An organic radical with 17 nuclei, in a field

An electron spin 1/2 has H = 400 Sᶻ + Σ A S·I (model values, MHz) with 2 × ¹H (I = 1/2, A = 50), 2 × ¹H (I = 1/2, A = 20), 2 × ¹H (I = 1/2, A = 5), 4 × ¹³C (I = 1/2, A = 2), 4 × ¹H (I = 1/2, A = 1) and 3 × ¹H (I = 1/2, A = −15). Bound the lowest energy E at M = Sᶻ + Σ Iᶻ = −4, 0 and 3.

Bounds are rounded outwards (lower ones down, upper ones up), and the pieces' minima and the coefficients in Hψ/ψ are rounded down. Gains and percentages come from the printed bounds.

A star of bonds has no sign problem, so by Perron–Frobenius each group's total spin K is maximal in the lowest state, K = (1, 1, 1, 2, 2, 3/2). Give each a piece A S·K + βSᶻ − μm, with m = Sᶻ + Kᶻ. These sum to H − μM if Σβ = 400 + 5μ, and then E ≥ μM + the sum of their minima. Their lower Breit–Rabi levels are −A/4 − μm − ½√(A²(K+½)² + 2Aβm + β²), or AK/2 ± β/2 − μm in the stretched states m = ±(K+½). With μ = 0, β = (255, 101, 25, 13, 6, 0) gives E ≥ −156.896 − 62.274 − 15.448 − 8.747 − 4.132 − 11.250 = −258.747 at every M.

Barta's bound is E ≥ min Hψ/ψ for any ψ > 0, with the off-diagonal elements made negative. View a group as 2K qubits with n up, and take ψ = Π zⁿ. To the diagonal energy, flip-flops add −Σ|A|z(2K − n)/2 with the electron up, and −Σ|A|n/(2z) with it down.

M = −4. The basis state Sᶻ = −1/2, Kᶻ = (1, 1, 0, −2, −2, −3/2) gives E ≤ −(400 + 50×1 + 20×1 − 2×2 − 1×2 + 15×3/2)/2 = −243.25. With μ = −3 the minima are:
  A = 50, β = 260.7, at m = 1/2: −12.5 + 1.5 − ½√(75² + 13035 + 260.7²) ≥ −158.161
  A = 20, β = 104.3, at m = 1/2: −5 + 1.5 − ½√(30² + 2086 + 104.3²) ≥ −62.374
  A = 5, β = 27, at m = −3/2 (stretched): 2.5 − 13.5 − 4.5 ≥ −15.500
  A = 2, β = 3, at m = −5/2 (stretched): 2 − 1.5 − 7.5 ≥ −7.000
  A = 1, β = −0.6, at m = −5/2 (stretched): 1 + 0.3 − 7.5 ≥ −6.200
  A = −15, β = −9.4, at m = −2 (stretched): −11.25 + 4.7 − 6 ≥ −12.550
So E ≥ −158.161 − 62.374 − 15.500 − 7.000 − 6.200 − 12.550 + 12 = −249.785. With z = (5.49, 5.49, 3.82, 0.464, 0.188, 1), Hψ/ψ is at least:
  electron up, Σn = 4: −257.382 + 162.25n₁ + 64.9n₂ + 12.05n₃ + 1.464n₄ + 0.594n₅, least at (0, 0, 0, 0, 1, 3): −256.788
  electron down, Σn = 5: −170.75 − 29.554n₁ − 11.822n₂ − 3.155n₃ − 3.156n₄ − 3.16n₅, least at (2, 2, 0, 0, 1, 0): −256.662
So E ≥ −256.788 by Barta. Diagonalizing 288 states certifies [−246.4321, −246.4320], with ⟨Kᶻ⟩ ≈ (0.99, 1.00, 0.0001, −2.00, −2.00, −1.50).

M = 0. The basis state Sᶻ = −1/2, Kᶻ = (1, 1, 1, 1, −2, −3/2) gives E ≤ −(400 + 50×1 + 20×1 + 5×1 + 2×1 − 1×2 + 15×3/2)/2 = −248.75. With μ = −1 the minima are:
  A = 50, β = 250, at m = 1/2: −12.5 + 0.5 − ½√(75² + 12500 + 250²) ≥ −153.973
  A = 20, β = 100, at m = 1/2: −5 + 0.5 − ½√(30² + 2000 + 100²) ≥ −61.290
  A = 5, β = 25, at m = 1/2: −1.25 + 0.5 − ½√(7.5² + 125 + 25²) ≥ −14.948
  A = 2, β = 20, at m = −1/2: −0.5 − 0.5 − ½√(5² − 40 + 20²) ≥ −10.811
  A = 1, β = 3, at m = −5/2 (stretched): 1 − 1.5 − 2.5 ≥ −3.000
  A = −15, β = −3, at m = −2 (stretched): −11.25 + 1.5 − 2 ≥ −11.750
So E ≥ −153.973 − 61.290 − 14.948 − 10.811 − 3.000 − 11.750 = −255.772. With z = (5.3, 5.3, 5.3, 5.3, 1, 1), Hψ/ψ is at least:
  electron up, Σn = 8: −272.45 + 157.5n₁ + 63n₂ + 15.75n₃ + 6.3n₄ + n₅, least at (0, 0, 0, 1, 4, 3): −262.15
  electron down, Σn = 9: −170.75 − 29.717n₁ − 11.887n₂ − 2.972n₃ − 1.189n₄ − n₅, least at (2, 2, 2, 3, 0, 0): −263.469
So E ≥ −263.469 by Barta. Diagonalizing 760 states certifies [−251.8658, −251.8657], with ⟨Kᶻ⟩ ≈ (0.99, 1.00, 1.00, 1.00, −2.00, −1.50).

M = 3. The basis state Sᶻ = −1/2, Kᶻ = (1, 1, 1, 2, 0, −3/2) gives E ≤ −(400 + 50×1 + 20×1 + 5×1 + 2×2 + 15×3/2)/2 = −250.75. With μ = −0.5 the minima are:
  A = 50, β = 251, at m = 1/2: −12.5 + 0.25 − ½√(75² + 12550 + 251²) ≥ −154.708
  A = 20, β = 100, at m = 1/2: −5 + 0.25 − ½√(30² + 2000 + 100²) ≥ −61.540
  A = 5, β = 25, at m = 1/2: −1.25 + 0.25 − ½√(7.5² + 125 + 25²) ≥ −15.198
  A = 2, β = 13, at m = 3/2: −0.5 + 0.75 − ½√(5² + 78 + 13²) ≥ −7.997
  A = 1, β = 10, at m = −1/2: −0.25 − 0.25 − ½√(2.5² − 10 + 10²) ≥ −5.406
  A = −15, β = −1.5, at m = −2 (stretched): −11.25 + 0.75 − 1 ≥ −11.500
So E ≥ −154.708 − 61.540 − 15.198 − 7.997 − 5.406 − 11.500 − 1.5 = −257.849. With z = (5.5, 5.5, 6.3, 17, 36, 1), Hψ/ψ is at least:
  electron up, Σn = 11: −408.25 + 162.5n₁ + 65n₂ + 18.25n₃ + 18n₄ + 18.5n₅, least at (0, 0, 2, 4, 2, 3): −262.75
  electron down, Σn = 12: −170.75 − 29.546n₁ − 11.819n₂ − 2.897n₃ − 1.059n₄ − 0.514n₅, least at (2, 2, 2, 4, 2, 0): −264.538
So E ≥ −264.538 by Barta. Diagonalizing 445 states certifies [−253.8373, −253.8372], with ⟨Kᶻ⟩ ≈ (0.99, 1.00, 1.00, 2.00, 0.0002, −1.50).

Each bound's distance from the upper end of E's enclosure, relative to that end's gain below the basis state. The last two bounds optimize a log ψ that is quadratic in the n's:
M | gain | pieces | Barta | quadratic, lower | quadratic, upper
−4 | 3.182 | 105% | 325% | −246.512 (2.5%) | −246.4319 (<0.01%)
0 | 3.1157 | 125% | 372% | −252.01 (4.6%) | −251.8655 (<0.01%)
3 | 3.0872 | 130% | 347% | −253.95 (3.7%) | −253.8370 (<0.01%)